4 to 28 fermions held together by springs and a Gaussian core

N identical fermions move in the three-dimensional continuum at zero total momentum, with H = Σpᵢ²/2m + Σv(rᵢⱼ) over all pairs and v(r) = r² + 8 exp(−(r/0.5)²). Units are ħ = m = 1. They have two spin states. Bound the bottom E of the spectrum when these hold 3 + 1, 4 + 3, 7 + 7 or 17 + 11 particles.

Bounds are rounded outwards (lower ones down, upper ones up), with each boson energy in the summary rounded up. Gaps come from the printed numbers.

Pairs. At zero total momentum H is the sum over pairs of ap² + v with a = 2/N (Hall–Post), so an even pair is above that operator's lowest even level, and an odd pair above its lowest odd one. Even pairs outnumber odd ones by at most Σ(column − row) over the Young diagram whose columns are the spin populations.
Stars. H is also half the sum, over each choice of a central particle, of the others moving independently around it in ap² + v with a = 1/(N − 1) (Lévy-Leblond). They must fill its levels by Pauli's rule. Let Fₙ be the sum of the lowest n states; labels such as 1p count the levels within a partial wave. A spin state with n particles then contributes [(N − n)Fₙ + nFₙ₋₁]/2.
Upper bounds come from determinants of oscillator orbitals, the lowest being exp(−r²/2s), filled in the order x, y, z, xx, xy, xz, yy, …. With Q quanta, their internal kinetic energy is (Q + (3/2)(N − 1))/2s, and their potential energy is a sum of Talmi integrals Iₖ, the means of v in the densities r²ᵏ exp(−r²/2s). As v is convex in r², any tangent α + λr² lies below it, and that solvable problem bounds E from the same side (envelope theory).

N = 3 + 1. At a = 1/2 the even and odd levels are at least 2.811 and 3.754. The diagram gives −2, so at least 4 of the 6 pairs are odd, and E ≥ 2 × 2.811 + 4 × 3.754 ≥ 20.63. At a = 1/3 the lowest states are at or above 2.504 (1s) and 3.176 (1p ×3), so E ≥ 0.5 F₃ + 1.5 F₂ + 1.5 F₁ = 0.5 × 8.856 + 1.5 × 5.680 + 1.5 × 2.504 ≥ 16.70. The determinant has Q = 2 and ⟨H⟩ = 3.25/s + 2I₀ + 4I₁. At s = 0.427, I₀, I₁, … ≈ 2.143, 2.330, so ⟨H⟩ ≈ 7.61 + 13.61 and E ≤ 21.22. The tangent at r = 1.26 has α ≈ 0.1027 and λ ≈ 0.9441, so E ≥ 6α + 6.5√(8λ) ≥ 18.47.

N = 4 + 3. At a = 2/7 the even and odd levels are at least 2.404 and 2.991. The diagram gives −6, so on average at least 13.5 of the 21 pairs are odd, and E ≥ 7.5 × 2.404 + 13.5 × 2.991 ≥ 58.40. At a = 1/6 the lowest states are at or above 2.112 (1s) and 2.470 (1p ×3), so E ≥ 1.5 F₄ + 4 F₃ + 1.5 F₂ = 1.5 × 9.522 + 4 × 7.052 + 1.5 × 4.582 ≥ 49.36. The determinant has Q = 5 and ⟨H⟩ = 7/s + 6I₀ + (25/2)I₁ + (5/2)I₂. At s = 0.349, I₀, I₁, … ≈ 2.130, 2.031, 2.518, so ⟨H⟩ ≈ 20.06 + 44.46 and E ≤ 64.52. The tangent at r = 1.16 has α ≈ 0.2347 and λ ≈ 0.8529, so E ≥ 21α + 14√(14λ) ≥ 53.30.

N = 7 + 7. At a = 1/7 the even and odd levels are at least 2.041 and 2.351. The diagram gives −35, so at least 63 of the 91 pairs are odd, and E ≥ 28 × 2.041 + 63 × 2.351 ≥ 205.2. At a = 1/13 the lowest states are at or above 1.806 (1s), 1.976 (1p ×3) and 2.282 (1d ×5), so E ≥ 7 F₇ + 7 F₆ = 7 × 14.580 + 7 × 12.298 ≥ 188.1. The determinant has Q = 18 and ⟨H⟩ = 18.75/s + (1129/64)I₀ + (821/16)I₁ − (113/32)I₂ + (329/16)I₃ + (321/64)I₄. At s = 0.265, I₀, I₁, … ≈ 2.247, 1.790, 2.004, 2.433, 2.930, so ⟨H⟩ ≈ 70.8 + 189.1 and E ≤ 259.9. The tangent at r = 1.11 has α ≈ 0.3433 and λ ≈ 0.7684, so E ≥ 91α + 37.5√(28λ) ≥ 205.1.

N = 17 + 11. At a = 1/14 the even and odd levels are at least 1.782 and 1.940. The diagram gives −180, so at least 279 of the 378 pairs are odd, and E ≥ 99 × 1.782 + 279 × 1.940 ≥ 717.6. At a = 1/27 the lowest states are at or above 1.602 (1s), 1.685 (1p ×3), 1.842 (1d ×5), 2.062 (1f ×7) and 2.332 (1g ×9), so E ≥ 5.5 F₁₇ + 8.5 F₁₆ + 8.5 F₁₁ + 5.5 F₁₀ = 5.5 × 32.633 + 8.5 × 30.301 + 8.5 × 19.991 + 5.5 × 17.929 ≥ 705.5. The determinant has Q = 54 and ⟨H⟩ = 47.25/s + ⟨V⟩. At s = 0.205, ⟨H⟩ ≈ 230.5 + 772.5 and E ≤ 1003.0. The tangent at r = 1.07 has α ≈ 0.4579 and λ ≈ 0.6717, so E ≥ 378α + 94.5√(56λ) ≥ 752.6.

Summary. The first bound puts every pair in the even level. The gap is between the best lower bound and the upper one, relative to the trial state's kinetic energy.
N | no Pauli rule | parity | stars | envelope | upper bound | gap
3 + 1 | 16.86 | 20.63 | 16.70 | 18.47 | 21.22 | 7.8% (parity)
4 + 3 | 50.48 | 58.40 | 49.36 | 53.30 | 64.52 | 31% (parity)
7 + 7 | 185.7 | 205.2 | 188.1 | 205.1 | 259.9 | 77% (parity)
17 + 11 | 673.5 | 717.6 | 705.5 | 752.6 | 1003.0 | 109% (envelope)
Subtracting the energy of a Gaussian state of as many bosons proves that antisymmetry costs at least 20.63 − 17.79 = 2.84 for N = 4 and 58.40 − 55.36 = 3.04 for N = 7; for the rest it proves nothing.